Barta bounds for the 1sσ level of SN²²⁺ at R = 0.15

An electron in ℝ³ has H = −½Δ − 16/r_A − 7/r_B in atomic units, with A and B fixed 0.15 apart. With ξ = (r_A+r_B)/0.15 and η = (r_B−r_A)/0.15, 1sσ is f(ξ)g(η), where f has no node and g has no node. We enclose its energy E without any integral.

Bounds are rounded outwards (lower ones down, upper ones up). Gaps come from the printed bounds.

The atomic ψ = exp(−16r_A) has Hψ/ψ = −128 − 7/r_B, which has no floor. With both cusps, exp(−16r_A − 7r_B) has Hψ/ψ = −305/2 − 112cos θ, where AB subtends θ at the electron, so −529/2 ≤ E ≤ −81/2.

For E = −(800/9)p², 2r_Ar_B(H−E) acts on fg as the sum of
X = −(ξ²−1)∂² − 2ξ∂ + p²(ξ²−1) − 3.45ξ and Y = −(1−η²)∂² + 2η∂ + p²(1−η²) − 1.35η.
X's lowest eigenvalue α and Y's lowest β grow with p and cancel at 1sσ, so α + β ≥ 0 at some p proves E ≥ −(800/9)p². By Barta's inequality they lie within the ranges of Xf/f and Yg/g for positive trial functions.

From below, take p = 1.4115, t = (ξ−1)/(ξ+1) in [0,1), and f = (ξ+1)^(0.2222) e^(−1.4115ξ)h(t). Then Xf/f has the term (2.823×1.2222 − 3.45)ξ ≥ 0.0002706, and the rest is −0.8495 − 0.0494t − [t(1−t)²h″ + (1 − 7.2016t + 0.5556t²)h′]/h. Put h = exp(∫v dt) with v = 0.0074. That makes the rest
−0.8569 + 0.0039t − 0.0040t² − (5×10⁻⁵)t³,
whose turning and end values are −0.8569 at t = 0, −0.8559 at 0.48 and −0.8571 at 1. Adding the ξ term's 0.0002706, α ≥ −0.857.
Put g = exp(∫v dη) with v = 0.8239 + 0.4288η − 0.1489η². Then Yg/g = 1.9923 − 1.35η − 1.9923η² − (1−η²)(1.1076 + 0.4088η − 0.0615η² − 0.1277η³ + 0.0222η⁴) + 2η(0.8239 + 0.4288η − 0.1489η²)
= 0.8847 − 0.1110η + 0.0344η² + 0.2387η³ − 0.0837η⁴ − 0.1277η⁵ + 0.0222η⁶,
whose turning and end values are 0.8576 at η = −1, 0.9190 at −0.44, 0.8577 at 0.42, 0.8700 at 0.83 and 0.8576 at 1. So β ≥ 0.857, α + β ≥ 0, and E ≥ −(800/9)(1.4115)² ≥ −177.10. Here and below, coefficients are shown rounded, but each step and value uses the exact ones.

From above, take p = 1.4, and f = (ξ+1)^(0.23) e^(−1.4ξ)h(t). Then Xf/f has the term (2.8×1.23 − 3.45)ξ ≤ −0.006, and the rest is −0.874 − 0.0529t − [t(1−t)²h″ + (1 − 7.14t + 0.54t²)h′]/h. Put h = exp(∫v dt) with v = 0.01. That makes the rest
−0.884 + 0.0184t − 0.0052t² − 0.0001t³,
which runs from −0.8840 at t = 0 to −0.8709 at 1. Adding the ξ term's −0.006, α ≤ −0.876.
Put g = exp(∫v dη) with v = 0.85 + 0.38η − 0.13η². Then Yg/g = 1.96 − 1.35η − 1.96η² − (1−η²)(1.1025 + 0.386η − 0.0766η² − 0.0988η³ + 0.0169η⁴) + 2η(0.85 + 0.38η − 0.13η²)
= 0.8575 − 0.036η − 0.0209η² + 0.2248η³ − 0.0935η⁴ − 0.0988η⁵ + 0.0169η⁶,
whose turning and end values are 0.6700 at η = −1, 0.8620 at −0.20, 0.8499 at 0.31, 0.8642 at 0.80 and 0.8500 at 1. So β ≤ 0.865, α + β ≤ −0.011, and E ≤ −(800/9)(1.4)² ≤ −174.2.

At p = 1.4115, α's floor −0.857 becomes −0.899 without the coefficient 0.0074. At p = 1.4115, β's floor 0.857 becomes −0.80 without the coefficient 0.8239, 0.00 without the coefficient 0.4288 and 0.55 without the coefficient −0.1489. Without (ξ+1)^(0.2222), Xf/f would fall like −0.627ξ and give no bound.

Tuning p and the polynomials in the two exponents, of the listed degrees in t and η, gives these bounds on E. It starts from a fit to the finite-difference results below. The slack is how far the floors lie under α and β at the true p.
degrees | lower | upper | gap/(−E) | slack under α, β | time
0, 0 | −474 | −116 | 203% | 0.04, 2 | 3 ms
0, 1 | −265 | −168 | 55% | 0.04, 0.9 | 30 ms
1, 2 | −184 | −173 | 6.2% | 0.0005, 0.1 | 90 ms
1, 3 | −177.1 | −175.6 | 0.85% | 0.0005, 0.01 | 90 ms
2, 4 | −176.36 | −176.14 | 0.12% | 8×10⁻⁶, 0.002 | 70 ms
3, 6 | −176.281 | −176.262 | 0.011% | <10⁻⁶, 0.0002 | 80 ms
4, 8 | −176.2723 | −176.2705 | 0.0010% | <10⁻⁶, 2×10⁻⁵ | 0.2 s

Finite differences, uncertified, give E ≈ −176.271 and α = −β ≈ −0.8657. At degree 3, the best Yg/g touches its floor at −1.00 (weight 0.06), 0.41 (weight 0.63) and 1.00 (weight 0.31), the weights being the Lagrange multipliers of the search for the highest floor. As a distribution these have ⟨η⟩ = 0.51 and ⟨η²⟩ = 0.48, against the true 0.50 and 0.46.